Three spinless fermions in a lattice of five wells, in one dimension

Three spinless fermions (ħ = m = 1) move in the continuum between hard walls at x = ±5, in the potential v(x) = −2 cos(πx). They have the softened dipolar repulsion w(r) = 1/(r² + 0.5625)^(3/2). E is the lowest level, and E′ the second level.

Bounds, including those on one-particle levels and Onsager's cost, are rounded outwards (lower ones down, upper ones up). Gaps come from the printed numbers.

The lowest one-particle levels are:
orbital | free wavenumber | energy to first order in v | certified at least
1 | (1/10)π | 0.049 + 0 | −0.344
2 | (1/5)π | 0.197 + 0 | −0.240
3 | (3/10)π | 0.444 + 0 | −0.086
4 | (2/5)π | 0.790 + 0 | 0.070
5 | (1/2)π | 1.234 − 1.000 | 0.142
6 | (3/5)π | 1.777 + 0 | 2.290
Dropping w gives E ≥ −0.344 − 0.240 − 0.086 = −0.670.

Onsager: w is positive definite, so the three particles with countercharges 0.4, 0.4 and 0.4 at −3.5, 0 and 3.5 have energy ≥ 0, self-terms included. In place of their repulsion, v gains 0.4w(|x + 3.5|) + 0.4w(|x|) + 0.4w(|x − 3.5|), at a cost of ½(3 + 0.4² + 0.4² + 0.4²)w(0) + 0.32w(3.5) + 0.16w(7) ≤ 4.132. The new levels give E ≥ −0.048 − 0.011 + 0.552 − 4.132 = −3.639, worse than dropping w.

A preliminary trial state gives E ≤ −0.49. Bazley's inequality w ≥ P[P(w + c)⁻¹P]⁻¹P − c holds for any projection P and shift c > 0. If P keeps the orbital products with energy under the cutoff −0.49 + 3c, all others stay at or above −0.49, and a finite matrix gives the bound. Projected singly, the pairs in the orbitals (1,2,3), even or odd under exchange, would trade means for harmonic means:
pair | number | ⟨w⟩ | 1/⟨1/(w + 0.02)⟩ − 0.02
(1,2) odd | 1 | 0.372 − 0.320 ≈ 0.052 | 0.020
(1,3) odd | 1 | 0.373 − 0.292 ≈ 0.081 | 0.031
(2,3) odd | 1 | 0.253 − 0.182 ≈ 0.071 | 0.018
First order is about −0.670 + 0.052 + 0.081 + 0.071 ≈ −0.466. The cutoff −0.43 keeps three states and gives −0.586. The best trial state's main configurations in the first eight orbitals have these uncertified weights.
orbitals | energy | in that matrix's lowest state | in the best trial state
(1,2,3) | −0.344 − 0.240 − 0.086 = −0.670 | 0.9826 | 0.9229
(1,3,4) | −0.344 − 0.086 + 0.070 = −0.360 | left out | 0.0475
(1,2,5) | −0.344 − 0.240 + 0.142 = −0.442 | 0.0174 | 0.0210
(2,3,5) | −0.240 − 0.086 + 0.142 = −0.184 | left out | 0.0047
(3,4,5) | −0.086 + 0.070 + 0.142 = 0.126 | left out | 0.0022
(1,4,5) | −0.344 + 0.070 + 0.142 = −0.132 | left out | 0.0003
(1,5,6) | −0.344 + 0.142 + 2.290 = 2.088 | left out | 0.0003
all others | – | under 0.0005 | 0.0011

Rayleigh–Ritz gives upper bounds, and gaps are relative to w's effect, 0.171.
c | cutoff | states | lower | upper | gap | time
0.02 | −0.43 | 3 | −0.59 | −0.47 | 70% | 40 ms
0.2 | 0.11 | 9 | −0.525 | −0.492 | 19% | 40 ms
1 | 2.51 | 24 | −0.5041 | −0.4975 | 3.9% | 30 ms
2 | 5.51 | 68 | −0.5006 | −0.4987 | 1.1% | 30 ms
5 | 14.51 | 324 | −0.499334 | −0.499258 | 0.044% | 70 ms
10 | 29.51 | 1020 | −0.4992831 | −0.4992784 | 0.0027% | 0.49 s
So −0.4992831 ≤ E ≤ −0.4992784. The trial state has ⟨Σw⟩ ≈ 0.141 and largest natural occupations 0.999, 0.996, 0.995, 0.004.

The same method encloses the other states.
state | bound without w | main orbitals and weight | lower | upper | minus E
second level | −0.514 | (1,2,4), 96% | −0.3210581 | −0.3210522 | [0.1782203, 0.1782309]
third level | −0.442 | (1,2,5), 72% | −0.1952294 | −0.1952224 | [0.3040490, 0.3040607]

Other repulsions give:
w | E | E′ − E
0.1/(r² + 0.5625)^(3/2) | [−0.64879, −0.64878] | [0.15720, 0.15722]
0.25/(r² + 0.5625)^(3/2) | [−0.62031, −0.62030] | [0.15925, 0.15928]
0.5/(r² + 0.5625)^(3/2) | [−0.57629, −0.57627] | [0.16393, 0.16397]
1.5/(r² + 0.5625)^(3/2) | [−0.43414, −0.43410] | [0.19840, 0.19849]